CO₃²⁸⁺ as a chain of two pairs: a lower bound from the local energy of a Jastrow function, built term by term from a shortlist

Two electrons move around these fixed nuclei, with positions (x, y, z) in bohr:
  1: charge 6 at (0, 0, −0.655)
  2: charge 8 at (0, 0, −0.335)
  3: charge 8 at (0, 0, 0.145)
  4: charge 8 at (0, 0, 0.465)
E is the ground-state energy. In atomic units, without the constant repulsion between the nuclei, H = −∇²/2 + V, where ∇ acts on the coordinates of both electrons, u is the distance between them, and V is 1/u plus the sum over electrons and nuclei of −(charge)/(distance). Write Δ for ∇².
A variational calculation with many Gaussians gives −163.411, a little above E (computed). The task is to prove a lower bound without a basis set.

Terms that are alike share a coefficient, and are written as sums:
  Σ is over all the nuclei
  Σ_A is over nucleus 1
  Σ_B is over nucleus 2
  Σ_C is over nucleus 3
  Σ_D is over nucleus 4
  Σ_K is over the pair (1, 2), 0.32 apart
  Σ_L is over the pair (3, 4), 0.32 apart
  Σ_M is over the pair (2, 3), 0.48 apart
Inside a sum, a is an electron's distance from the first nucleus and b from the second. So |∇a| = 1 and Δa = 2/a, and c = ∇a·∇b is the cosine of the angle between the directions to the two nuclei. Also r² = x² + y² + z². A term for one electron stands for its sum over both.
Terms for both electrons depend on u and, inside a sum, on the electrons' distances a₁ and a₂ from the nucleus, on Hylleraas's coordinates s = a₁ + a₂ and t = a₁ − a₂, and on the scalar product h of their positions measured from it. In those terms p = a₁a₂, and c is instead h/p, the cosine of the angle between the electrons. Then
  |∇s|² = 2, |∇t|² = 2, |∇u|² = 2, |∇h|² = (s² + t²)/2, ∇s·∇t = 0, ∇s·∇u = s(1 − c)/u, ∇s·∇h = sc, ∇t·∇u = t(1 + c)/u, ∇t·∇h = −tc, ∇u·∇h = −u, Δs = 2s/p, Δt = −2t/p, Δu = 4/u, Δh = 0.

The local energy of φ = exp(−S) is
  W = Hφ/φ = V + ΔS/2 − |∇S|²/2.
For any state ψ, integration by parts gives ⟨ψ|H − W|ψ⟩ = ∫|∇ψ − ψ∇φ/φ|²/2 ≥ 0, so E ≥ inf W (Barta's inequality). Here S must be finite inside the region. It may have cusps, but no kink across a surface, which would add a delta function to W. W is concave in the coefficients of S, so optimizing them is a convex problem with one constraint for each configuration, and only a few constraints are active. Adding a multiple of f to S changes W at the rate Δf/2 − ∇S·∇f. It can raise the best bound by at most its coefficient times the sum of these rates, weighted by the active constraints' Lagrange multipliers. Limits are for ε → 0⁺. Where W diverges, the constraint is that its leading coefficient is not negative, and the rates are those of that coefficient. The rates use the printed coefficients. Multipliers and optimized values are only computed. The multipliers add up to 1, apart from those where W diverges, and negligible ones are left out. “Proved” means that W ≥ the bound was verified for all configurations by interval arithmetic on boxes, with 1/r as a coordinate far away, and with each pole bounded through its coefficient. In six dimensions that is costly, so only the last S is proved. To keep it affordable, the optimization holds the coefficient of each pole at a nucleus above 0.096, and that of 1/u above 0.15. The proved bound is rounded down, and the gaps and the final percentage come from the printed energies.

Start with S = α Σ_A(a) + β Σ_B(a) + γ Σ_C(a) + δ Σ_D(a), a product of orbitals on all the nuclei. W's poles at the nuclei must not be negative, so α ≥ 6, β ≥ 8, γ ≥ 8 and δ ≥ 8. But far away all the ∇a are parallel, so |∇S|² tends to at least 1800, and the best bound is only −900. S needs each cusp only near its own nucleus.

The first new term comes from a scan of logarithms and reciprocals of sums over the nuclei, with constants sized from the charges and the variational calculation. Every candidate in turn is added, with all the coefficients roughly optimized, and one is picked by how much of the gap to the computed E it closes, with a penalty for its length. The other candidates shown are sampled afterwards, favouring those that gain, but leaving out any that beat it or nearly tie.

Round 1. About 220 candidates are tried for a term ηf, including these:
  f = ln(Σ_A(exp(−6a)) + Σ_B(exp(−6a)) + Σ_C(exp(−6a)) + 0.5 Σ_D(exp(−6a))).
  f = ln(Σ_A(exp(−15a)) + 5 Σ_B(exp(−15a)) + Σ_C(exp(−15a)) + Σ_D(exp(−15a))).
  f = ln(Σ_A(exp(−6a)) + Σ_B(exp(−6a)) + Σ_C(exp(−6a)) + 0.03 Σ_D(exp(−6a))).
  f = ln(Σ(exp(−10a))), for which, with m for the sum, ∇m = Σ((−10 exp(−10a))∇a), Δm = Σ((100 − 20/a) exp(−10a)) and Δf = Δm/m − |∇m|²/m².
With all the coefficients optimized again:
  f | best η | bound
  ln(Σ_A(exp(−6a)) + Σ_B(exp(−6a)) + Σ_C(exp(−6a)) + 0.5 Σ_D(exp(−6a))) | −1.6 | −170
  ln(Σ_A(exp(−15a)) + 5 Σ_B(exp(−15a)) + Σ_C(exp(−15a)) + Σ_D(exp(−15a))) | −0.49 | −206
  ln(Σ_A(exp(−6a)) + Σ_B(exp(−6a)) + Σ_C(exp(−6a)) + 0.03 Σ_D(exp(−6a))) | −2.9 | −241
  ln(Σ(exp(−10a))) | −0.83 | −182
Keep ln(Σ_A(exp(−6a)) + Σ_B(exp(−6a)) + Σ_C(exp(−6a)) + 0.5 Σ_D(exp(−6a))), so that S = α Σ_A(a) + β Σ_B(a) + γ Σ_C(a) + δ Σ_D(a) + η ln(Σ_A(exp(−6a)) + Σ_B(exp(−6a)) + Σ_C(exp(−6a)) + 0.5 Σ_D(exp(−6a))).
Refined further, the optimum has η ≈ −1.61, δ ≈ 1.08, γ ≈ −0.387, β ≈ 0.412 and α ≈ 0.3, and before rounding gives inf W ≈ −170.3 (computed), which leaves a gap of 6.9 to the computed E.
At the optimum, the active constraints are:
  (1) electron 1 at (−0.104, 0.003, −0.359), 0.11 from nucleus 2; electron 2 at (0.125, 0, 0.161), 0.13 from nucleus 3; u ≈ 0.57: multiplier 0.61
  (2) electron 1 at (0.105, 0, −0.357), 0.11 from nucleus 2; electron 2 at (−0.119, 0, 0.436), 0.12 from nucleus 4; u ≈ 0.82: multiplier 0.39
  (3) electron 1 at (ε, 0, 0.145), on nucleus 3; electron 2 at (0.13, 0, −0.32), 0.13 from nucleus 2; u ≈ 0.48: εW → γ − 5.27η − 8 (to three digits), multiplier 1.5

Later terms often gain nothing until others are there, so a larger search, which is not shown, first makes a shortlist. From about 340 simple terms, sized in the same way, it adds many to S, picking each to reduce the mean square of W's shortfall below a goal near the computed E. It then drops the least useful of them until nine are left, and repeats the adding and dropping twice more.
The later rounds go back to the S of round 1, and only decide in what order to add these terms, and when to stop. Each optimizes roughly with every unused one, then fully with the three that look best, and keeps the best of those. Their pairs are tried too, and the best pair is kept instead if it does clearly better and none of the three gains much alone. Only then are the pairs shown, without near-ties. A few other terms are drawn at random for comparison. They are never kept, and are left out if they nearly tie with the best of the three, or beat it.

Round 2. The shortlist has nine candidates for a term ζf, and these look best:
  f = Σ(u/(0.3 + s)), Δf = Σ(4/(u(0.3 + s)) − 2s(1 − c)/(u(0.3 + s)²) − 2su/(p(0.3 + s)²) + 4u/(0.3 + s)³).
  f = ln(0.03 Σ_A(exp(−6a)) + Σ_B(exp(−6a)) + Σ_C(exp(−6a)) + Σ_D(exp(−6a))).
  f = ln(Σ(1/(0.5 + a))), for which, with m for the sum, ∇m = Σ((−1/(0.5 + a)²)∇a), Δm = Σ(2/(0.5 + a)³ − 2/(a(0.5 + a)²)) and Δf = Δm/m − |∇m|²/m².
Others, for comparison:
  f = ln(Σ_A(exp(−6a)) + Σ_B(exp(−6a)) + 5 Σ_C(exp(−6a)) + Σ_D(exp(−6a))).
  f = ln(Σ_A(exp(−8a)) + 0.1 Σ_B(exp(−8a)) + Σ_C(exp(−8a)) + Σ_D(exp(−8a))).
With all the coefficients optimized again:
  f | rates at (1), (2), (3) | weighted sum | best ζ | bound
  Σ(u/(0.3 + s)) | −15, −13, −0.79 | −15 | no gain (meaning under about 1% of what is left to gain)
  ln(0.03 Σ_A(exp(−6a)) + Σ_B(exp(−6a)) + Σ_C(exp(−6a)) + Σ_D(exp(−6a))) | 3.6, 0.77, −5.0 | −5.0 | −0.28 | −169.7
  ln(Σ(1/(0.5 + a))) | 2.1, 2.4, −0.80 | 1.0 | 1.3 | −169.6
  ln(Σ_A(exp(−6a)) + Σ_B(exp(−6a)) + 5 Σ_C(exp(−6a)) + Σ_D(exp(−6a))) | 8.7, 17, −5.8 | 3.2 | 0.13 | −170.2
  ln(Σ_A(exp(−8a)) + 0.1 Σ_B(exp(−8a)) + Σ_C(exp(−8a)) + Σ_D(exp(−8a))) | 21, 17, −7.4 | 8.3 | no gain
Some pairs, as ζf + κg:
  f | g | best ζ, κ | bound
  ln(Σ(1/(0.5 + a))) | Σ(u/(0.3 + s)) | 1.5, −0.015 | −169.4
  ln(0.03 Σ_A(exp(−6a)) + Σ_B(exp(−6a)) + Σ_C(exp(−6a)) + Σ_D(exp(−6a))) | Σ(u/(0.3 + s)) | −0.59, −0.038 | −168.8
Keep ln(0.03 Σ_A(exp(−6a)) + Σ_B(exp(−6a)) + Σ_C(exp(−6a)) + Σ_D(exp(−6a))) and Σ(u/(0.3 + s)), so that S = α Σ_A(a) + β Σ_B(a) + γ Σ_C(a) + δ Σ_D(a) + η ln(Σ_A(exp(−6a)) + Σ_B(exp(−6a)) + Σ_C(exp(−6a)) + 0.5 Σ_D(exp(−6a))) + ζ ln(0.03 Σ_A(exp(−6a)) + Σ_B(exp(−6a)) + Σ_C(exp(−6a)) + Σ_D(exp(−6a))) + κ Σ(u/(0.3 + s)).
Refined further, the optimum has κ ≈ −0.0387, ζ ≈ −0.598, η ≈ −0.953, δ ≈ 0.816, γ ≈ 0.121, β ≈ 0.0263 and α ≈ 0.62, and before rounding gives inf W ≈ −168.8 (computed), which leaves a gap of 5.4.
At the optimum, the active constraints are:
  (1) electron 1 at (0.098, 0.001, 0.146), 0.098 from nucleus 3; electron 2 at (0.1, 0, −0.348), 0.10 from nucleus 2; u ≈ 0.49: multiplier 0.56
  (2) electron 1 at (−0.12, 0.06, 0.17), 0.14 from nucleus 3; electron 2 at (0.13, 0, 0.17), 0.13 from nucleus 3; u ≈ 0.26: multiplier 0.23
  (3) electron 1 at (0.095, 0, 0.164), 0.097 from nucleus 3; electron 2 at (0.103, 0, 0.487), 0.11 from nucleus 4; u ≈ 0.32: multiplier 0.19
  (4) electron 1 at (0, 0, −0.72), 0.065 from nucleus 1; electron 2 at (0.1, 0, 0.15), 0.10 from nucleus 3; u ≈ 0.88: multiplier 0.02

Round 3. The shortlist has seven candidates for a term νf, and these look best:
  f = Σ_C(√(0.05 + a²)), Δf = Σ_C(3/√(0.05 + a²) − a²/((0.05 + a²)√(0.05 + a²))).
  f = ln(10 Σ_A(exp(−6a)) + Σ_B(exp(−6a)) + Σ_C(exp(−6a)) + Σ_D(exp(−6a))).
  f = ln(Σ(1/(0.5 + a))).
Others, for comparison:
  f = Σ(u²/(0.3 + s + u)²), Δf = Σ(12/(0.3 + s + u)² − 8s(1 − c)/(0.3 + s + u)³ − 24u/(0.3 + s + u)³ − 4su²/(p(0.3 + s + u)³) + 12su(1 − c)/(0.3 + s + u)⁴ + 24u²/(0.3 + s + u)⁴).
  f = Σ_M(ln(0.05 + (a − b)²)), Δf = Σ_M(4(a − b)/(a(0.05 + (a − b)²)) − 4(a − b)/(b(0.05 + (a − b)²)) + 4(1 − c)/(0.05 + (a − b)²) + 8(a − b)²(c − 1)/(0.05 + (a − b)²)²).
With all the coefficients optimized again:
  f | rates at (1), (2), (3), (4) | weighted sum | best ν | bound
  Σ_C(√(0.05 + a²)) | 2.2, 2.1, −0.49, −6.9 | 1.5 | 1.4 | −167.7
  ln(10 Σ_A(exp(−6a)) + Σ_B(exp(−6a)) + Σ_C(exp(−6a)) + Σ_D(exp(−6a))) | −1.8, 22, 4.0, −26 | 4.3 | 0.46 | −167.7
  ln(Σ(1/(0.5 + a))) | 0.13, 3.6, 2.9, 2.3 | 1.5 | 1.5 | −167.5
  Σ(u²/(0.3 + s + u)²) | 3.5, −8.3, 3.1, −5.6 | 0.53 | 0.14 | −168.7
  Σ_M(ln(0.05 + (a − b)²)) | −19, −5.8, −14, −13 | −15 | −0.066 | −168.3
Keep ln(Σ(1/(0.5 + a))), so that S = α Σ_A(a) + β Σ_B(a) + γ Σ_C(a) + δ Σ_D(a) + η ln(Σ_A(exp(−6a)) + Σ_B(exp(−6a)) + Σ_C(exp(−6a)) + 0.5 Σ_D(exp(−6a))) + ζ ln(0.03 Σ_A(exp(−6a)) + Σ_B(exp(−6a)) + Σ_C(exp(−6a)) + Σ_D(exp(−6a))) + κ Σ(u/(0.3 + s)) + ν ln(Σ(1/(0.5 + a))).
Refined further, the optimum has ν ≈ 1.41, κ ≈ −0.0418, ζ ≈ −0.551, η ≈ −1.19, δ ≈ 1.02, γ ≈ 0.205, β ≈ 0.219 and α ≈ 0.616, and before rounding gives inf W ≈ −167.6 (computed), which leaves a gap of 4.2.
At the optimum, the active constraints are:
  (1) electron 1 at (0.105, 0, 0.389), 0.13 from nucleus 4; electron 2 at (0.142, 0, 0.127), 0.14 from nucleus 3; u ≈ 0.26: multiplier 0.56
  (2) electron 1 at (−0.09, 0.16, 0.17), 0.19 from nucleus 3; electron 2 at (0.18, 0, 0.17), 0.18 from nucleus 3; u ≈ 0.31: multiplier 0.42
  (3) electron 1 at (0.04, 0, −0.39), 0.068 from nucleus 2; electron 2 at (0.14, 0, 0.13), 0.14 from nucleus 3; u ≈ 0.53: multiplier 0.02
  (4) electron 1 at (ε, 0, 0.145), on nucleus 3; electron 2 at (0.9/ε, 0, 0.44/ε), far away: εW → γ − 5.27η − 4.99ζ − 0.799ν − 8 (to three digits), multiplier 3.8
  (5) electron 1 at (ε, 0, 0.465), on nucleus 4; electron 2 at (0.8/ε, 0, −0.5/ε), far away: εW → δ − 4.57η − 5.2ζ − 0.868ν − 8 (to three digits), multiplier 0.65
  (6) electron 1 at (ε, 0, −0.655), on nucleus 1; electron 2 at (0.9/ε, 0, −0.5/ε), far away: εW → α − 5.19η − 0.968ζ − 0.868ν − 6 (to three digits), multiplier 0.31

Round 4. The shortlist has six candidates for a term τf, and these look best:
  f = Σ_M(ln(0.005 + ab)), Δf = Σ_M(2a/(b(0.005 + ab)) + 2b/(a(0.005 + ab)) + 2c/(0.005 + ab) − a²/(0.005 + ab)² − b²/(0.005 + ab)² − 2abc/(0.005 + ab)²).
  f = z²/(0.05 + r²)², Δf = 2/(0.05 + r²)² − 28z²/(0.05 + r²)³ + 24r²z²/(0.05 + r²)⁴.
  f = ln(10 Σ_A(exp(−6a)) + Σ_B(exp(−6a)) + Σ_C(exp(−6a)) + Σ_D(exp(−6a))).
Others, for comparison:
  f = Σ_A(1/((0.02 + a₁²)(0.02 + a₂²))).
  f = ln(0.5 Σ_A(exp(−6a)) + Σ_B(exp(−6a)) + Σ_C(exp(−6a)) + Σ_D(exp(−6a))).
  f = Σ(t²/((0.2 + s)(0.2 + u))).
  f = Σ_L(a/(0.5 + b)), Δf = Σ_L(2/(a(0.5 + b)) − 2a/(b(0.5 + b)²) − 2c/(0.5 + b)² + 2a/(0.5 + b)³).
The rates are left out, because not all their weighted sums are reliable.
With all the coefficients optimized again:
  f | best τ | bound
  Σ_M(ln(0.005 + ab)) | 0.0018 | −167.1
  z²/(0.05 + r²)² | 0.0033 | −167.4
  ln(10 Σ_A(exp(−6a)) + Σ_B(exp(−6a)) + Σ_C(exp(−6a)) + Σ_D(exp(−6a))) | 0.28 | −166.8
  Σ_A(1/((0.02 + a₁²)(0.02 + a₂²))) | no gain
  ln(0.5 Σ_A(exp(−6a)) + Σ_B(exp(−6a)) + Σ_C(exp(−6a)) + Σ_D(exp(−6a))) | −0.13 | −167.5
  Σ(t²/((0.2 + s)(0.2 + u))) | 0.0099 | −167.5
  Σ_L(a/(0.5 + b)) | no gain
Keep ln(10 Σ_A(exp(−6a)) + Σ_B(exp(−6a)) + Σ_C(exp(−6a)) + Σ_D(exp(−6a))), so that S = α Σ_A(a) + β Σ_B(a) + γ Σ_C(a) + δ Σ_D(a) + η ln(Σ_A(exp(−6a)) + Σ_B(exp(−6a)) + Σ_C(exp(−6a)) + 0.5 Σ_D(exp(−6a))) + ζ ln(0.03 Σ_A(exp(−6a)) + Σ_B(exp(−6a)) + Σ_C(exp(−6a)) + Σ_D(exp(−6a))) + κ Σ(u/(0.3 + s)) + ν ln(Σ(1/(0.5 + a))) + τ ln(10 Σ_A(exp(−6a)) + Σ_B(exp(−6a)) + Σ_C(exp(−6a)) + Σ_D(exp(−6a))).
Refined further, the optimum has τ ≈ 0.275, ν ≈ 1.43, κ ≈ −0.0347, ζ ≈ −0.727, η ≈ −1.28, δ ≈ 1.11, γ ≈ 0.125, β ≈ −0.575 and α ≈ 1.59, and before rounding gives inf W ≈ −166.8 (computed), which leaves a gap of 3.4.
At the optimum, the active constraints are:
  (1) electron 1 at (0.13, 0, 0.22), 0.15 from nucleus 3; electron 2 at (0.17, 0, −0.38), 0.18 from nucleus 2; u ≈ 0.60: multiplier 0.43
  (2) electron 1 at (0.042, 0, 0.015), 0.14 from nucleus 3; electron 2 at (0.124, 0, 0.302), 0.20 from nuclei 3 and 4; u ≈ 0.30: multiplier 0.26
  (3) electron 1 at (0.11, 0, 0.43), 0.12 from nucleus 4; electron 2 at (0.13, 0, 0.16), 0.13 from nucleus 3; u ≈ 0.27: multiplier 0.2
  (4) electron 1 at (−0.16, 0, 0.23), 0.18 from nucleus 3; electron 2 at (0.16, 0, 0.23), 0.18 from nucleus 3; u ≈ 0.32: multiplier 0.11
  (5) electron 1 at (ε, 0, 0.145), on nucleus 3; electron 2 at (0.897/ε, 0, 0.442/ε), far away: εW → γ − 5.27η − 4.99ζ − 0.799ν − 4.67τ − 8 (to three digits), multiplier 3.3
  (6) electron 1 at (ε, 0, −0.655), on nucleus 1; electron 2 at (0.9/ε, 0, −0.5/ε), far away: εW → α − 5.19η − 0.968ζ − 0.868ν − 5.91τ − 6 (to three digits), multiplier 0.23

Round 5. The shortlist has five candidates for a term ξf, and those that look best include these:
  f = Σ_M(ln(0.005 + ab)).
  f = z²/(0.05 + r²)².
Others, for comparison:
  f = ln(Σ_A(exp(−10a)) + Σ_B(exp(−10a)) + Σ_C(exp(−10a)) + 0.5 Σ_D(exp(−10a))).
  f = Σ_B(u²/(0.5 + s)³), Δf = Σ_B(12/(0.5 + s)³ − 12s(1 − c)/(0.5 + s)⁴ − 6su²/(p(0.5 + s)⁴) + 24u²/(0.5 + s)⁵).
One more from the shortlist is left out, because its weighted sum of rates is unreliable.
With all the coefficients optimized again:
  f | rates at (1), (2), (3), (4), (5), (6) | weighted sum | best ξ | bound
  Σ_M(ln(0.005 + ab)) | −66, −16, −44, −60, 96, 0 | 270 | 0.0019 | −166.4
  z²/(0.05 + r²)² | 3.1, 400, −3.7, 19, 0, 0 | 110 | 0.0031 | −166.6
  ln(Σ_A(exp(−10a)) + Σ_B(exp(−10a)) + Σ_C(exp(−10a)) + 0.5 Σ_D(exp(−10a))) | 53, 23, 19, 59, −9.7, −9.6 | 4.8 | no gain
  Σ_B(u²/(0.5 + s)³) | 2.4, 0.053, 1.0, −0.71, 0, 0 | 1.2 | 0.043 | −166.8
Keep Σ_M(ln(0.005 + ab)), so that S = α Σ_A(a) + β Σ_B(a) + γ Σ_C(a) + δ Σ_D(a) + η ln(Σ_A(exp(−6a)) + Σ_B(exp(−6a)) + Σ_C(exp(−6a)) + 0.5 Σ_D(exp(−6a))) + ζ ln(0.03 Σ_A(exp(−6a)) + Σ_B(exp(−6a)) + Σ_C(exp(−6a)) + Σ_D(exp(−6a))) + κ Σ(u/(0.3 + s)) + ν ln(Σ(1/(0.5 + a))) + τ ln(10 Σ_A(exp(−6a)) + Σ_B(exp(−6a)) + Σ_C(exp(−6a)) + Σ_D(exp(−6a))) + ξ Σ_M(ln(0.005 + ab)).
Refined further, the optimum has ξ ≈ 0.00186, τ ≈ 0.254, ν ≈ 1.46, κ ≈ −0.0279, ζ ≈ −0.693, η ≈ −1.28, δ ≈ 1.23, γ ≈ 0.0831, β ≈ −0.461 and α ≈ 1.57, and before rounding gives inf W ≈ −166.4 (computed), which leaves a gap of 3.0.
At the optimum, the active constraints with the largest multipliers, apart from those where W diverges, are:
  (1) electron 1 at (0.093, 0, 0.177), 0.098 from nucleus 3; electron 2 at (0.136, 0, 0.477), 0.14 from nucleus 4; u ≈ 0.30: multiplier 0.443
  (2) electron 1 at (0.01, 0, 0.03), 0.12 from nucleus 3; electron 2 at (0.13, 0, 0.31), 0.20 from nucleus 4; u ≈ 0.30: multiplier 0.34
  (3) electron 1 at (−0.16, 0, 0.22), 0.18 from nucleus 3; electron 2 at (0.16, 0, 0.22), 0.18 from nucleus 3; u ≈ 0.32: multiplier 0.09
  (4) electron 1 at (0.02, 0, 0.07), 0.078 from nucleus 3; electron 2 at (0.12, 0, −0.4), 0.14 from nucleus 2; u ≈ 0.48: multiplier 0.05

Round 6. The shortlist has four candidates for a term θf, and these look best:
  f = z²/(0.05 + r²)².
  f = Σ(t²/(0.2 + u)²), Δf = Σ(4/(0.2 + u)² − 4t²/(p(0.2 + u)²) − 8t²(2 + c)/(u(0.2 + u)³) + 12t²/(0.2 + u)⁴).
  f = Σ_C(√(0.05 + a²)).
Others, for comparison:
  f = Σ_C(ln(0.02 + a²)), Δf = Σ_C(6/(0.02 + a²) − 4a²/(0.02 + a²)²).
  f = z/(1/200 + r²)², Δf = 24r²z/(1/200 + r²)⁴ − 20z/(1/200 + r²)³.
  f = Σ_A(t²/(0.5 + u)), Δf = Σ_A(4/(0.5 + u) − 4t²/(p(0.5 + u)) − 4t²(2 + c)/(u(0.5 + u)²) + 4t²/(0.5 + u)³).
With all the coefficients optimized again:
  f | best θ | bound
  z²/(0.05 + r²)² | 0.0022 | −166.3
  Σ(t²/(0.2 + u)²) | −0.011 | −166.2
  Σ_C(√(0.05 + a²)) | 0.68 | −166.3
  Σ_C(ln(0.02 + a²)) | no gain
  z/(1/200 + r²)² | no gain
  Σ_A(t²/(0.5 + u)) | −0.032 | −166.4
Some pairs, as θf + ωg:
  f | g | best θ, ω | bound
  Σ(t²/(0.2 + u)²) | z²/(0.05 + r²)² | −0.010, 0.0021 | −166.2
  Σ_C(√(0.05 + a²)) | z²/(0.05 + r²)² | 0.84, 0.0031 | −165.9
  Σ(t²/(0.2 + u)²) | Σ_C(√(0.05 + a²)) | −0.011, 0.58 | −166.0
Keep Σ_C(√(0.05 + a²)) and z²/(0.05 + r²)², so that S = α Σ_A(a) + β Σ_B(a) + γ Σ_C(a) + δ Σ_D(a) + η ln(Σ_A(exp(−6a)) + Σ_B(exp(−6a)) + Σ_C(exp(−6a)) + 0.5 Σ_D(exp(−6a))) + ζ ln(0.03 Σ_A(exp(−6a)) + Σ_B(exp(−6a)) + Σ_C(exp(−6a)) + Σ_D(exp(−6a))) + κ Σ(u/(0.3 + s)) + ν ln(Σ(1/(0.5 + a))) + τ ln(10 Σ_A(exp(−6a)) + Σ_B(exp(−6a)) + Σ_C(exp(−6a)) + Σ_D(exp(−6a))) + ξ Σ_M(ln(0.005 + ab)) + θ Σ_C(√(0.05 + a²)) + ωz²/(0.05 + r²)².
Refined further, the optimum has ω ≈ 0.00316, θ ≈ 0.826, ξ ≈ 0.0028, τ ≈ 0.235, ν ≈ 1.25, κ ≈ −0.035, ζ ≈ −0.78, η ≈ −1.2, δ ≈ 0.86, γ ≈ −0.233, β ≈ −0.943 and α ≈ 1.6, and before rounding gives inf W ≈ −165.95 (computed), which leaves a gap of 2.5.
At the optimum, the active constraints with the largest multipliers, apart from those where W diverges, are:
  (1) electron 1 at (0.074, 0, 0.202), 0.093 from nucleus 3; electron 2 at (0.162, 0, 0.468), 0.16 from nucleus 4; u ≈ 0.28: multiplier 0.296
  (2) electron 1 at (0.01, 0, −0.04), 0.19 from nucleus 3; electron 2 at (0.12, 0, 0.29), 0.19 from nucleus 3; u ≈ 0.35: multiplier 0.27
  (3) electron 1 at (−0.17, 0.11, 0.22), 0.22 from nucleus 3; electron 2 at (0.21, 0, 0.22), 0.22 from nucleus 3; u ≈ 0.40: multiplier 0.17
  (4) electron 1 at (0.11, 0, 0.41), 0.12 from nucleus 4; electron 2 at (0.19, 0, 0.1), 0.20 from nucleus 3; u ≈ 0.32: multiplier 0.11

Round 7. The shortlist has two candidates for a term σf:
  f = Σ(t²/(0.2 + u)²).
  f = Σ_K((a − b)⁴), Δf = Σ_K(8(a − b)³/a − 8(a − b)³/b + 24(1 − c)(a − b)²).
Others, for comparison:
  f = ln(Σ_A(exp(−8a)) + 0.7 Σ_B(exp(−8a)) + Σ_C(exp(−8a)) + Σ_D(exp(−8a))).
  f = Σ_A(t²/(0.3 + s)²), Δf = Σ_A(4/(0.3 + s)² − 4t²/(p(0.3 + s)²) − 4st²/(p(0.3 + s)³) + 12t²/(0.3 + s)⁴).
  f = Σ(u²/(0.3 + s + u)²).
With all the coefficients optimized again:
  f | best σ | bound
  Σ(t²/(0.2 + u)²) | −0.014 | −165.72
  Σ_K((a − b)⁴) | no gain
  ln(Σ_A(exp(−8a)) + 0.7 Σ_B(exp(−8a)) + Σ_C(exp(−8a)) + Σ_D(exp(−8a))) | no gain
  Σ_A(t²/(0.3 + s)²) | no gain
  Σ(u²/(0.3 + s + u)²) | 0.14 | −165.90
Keep Σ(t²/(0.2 + u)²), so that S = α Σ_A(a) + β Σ_B(a) + γ Σ_C(a) + δ Σ_D(a) + η ln(Σ_A(exp(−6a)) + Σ_B(exp(−6a)) + Σ_C(exp(−6a)) + 0.5 Σ_D(exp(−6a))) + ζ ln(0.03 Σ_A(exp(−6a)) + Σ_B(exp(−6a)) + Σ_C(exp(−6a)) + Σ_D(exp(−6a))) + κ Σ(u/(0.3 + s)) + ν ln(Σ(1/(0.5 + a))) + τ ln(10 Σ_A(exp(−6a)) + Σ_B(exp(−6a)) + Σ_C(exp(−6a)) + Σ_D(exp(−6a))) + ξ Σ_M(ln(0.005 + ab)) + θ Σ_C(√(0.05 + a²)) + ωz²/(0.05 + r²)² + σ Σ(t²/(0.2 + u)²).
Refined further, the optimum has σ ≈ −0.0148, ω ≈ 0.00354, θ ≈ 0.883, ξ ≈ 0.00305, τ ≈ 0.303, ν ≈ 1.23, κ ≈ −0.0465, ζ ≈ −0.813, η ≈ −1.23, δ ≈ 0.88, γ ≈ −0.292, β ≈ −1.17 and α ≈ 1.84, and before rounding gives inf W ≈ −165.72 (computed), which leaves a gap of 2.3.
The search went on, but no later round gained much, so the rest of the shortlist is left unused.

With the coefficients rounded one at a time, optimizing the rest again, and with room left for the interval arithmetic,
  S = 1.8 Σ_A(a) − 1.16 Σ_B(a) − 0.32 Σ_C(a) + 0.87 Σ_D(a) − 1.24 ln(Σ_A(exp(−6a)) + Σ_B(exp(−6a)) + Σ_C(exp(−6a)) + 0.5 Σ_D(exp(−6a))) − 0.8 ln(0.03 Σ_A(exp(−6a)) + Σ_B(exp(−6a)) + Σ_C(exp(−6a)) + Σ_D(exp(−6a))) − 0.044 Σ(u/(0.3 + s)) + 1.2 ln(Σ(1/(0.5 + a))) + 0.3 ln(10 Σ_A(exp(−6a)) + Σ_B(exp(−6a)) + Σ_C(exp(−6a)) + Σ_D(exp(−6a))) + 0.003 Σ_M(ln(0.005 + ab)) + 0.9 Σ_C(√(0.05 + a²)) + 0.004z²/(0.05 + r²)² − 0.015 Σ(t²/(0.2 + u)²)
is proved to give E ≥ −166. Without the electrons' repulsion the energy would be −167.47 (computed), so the bound recovers about 36% of what the repulsion adds.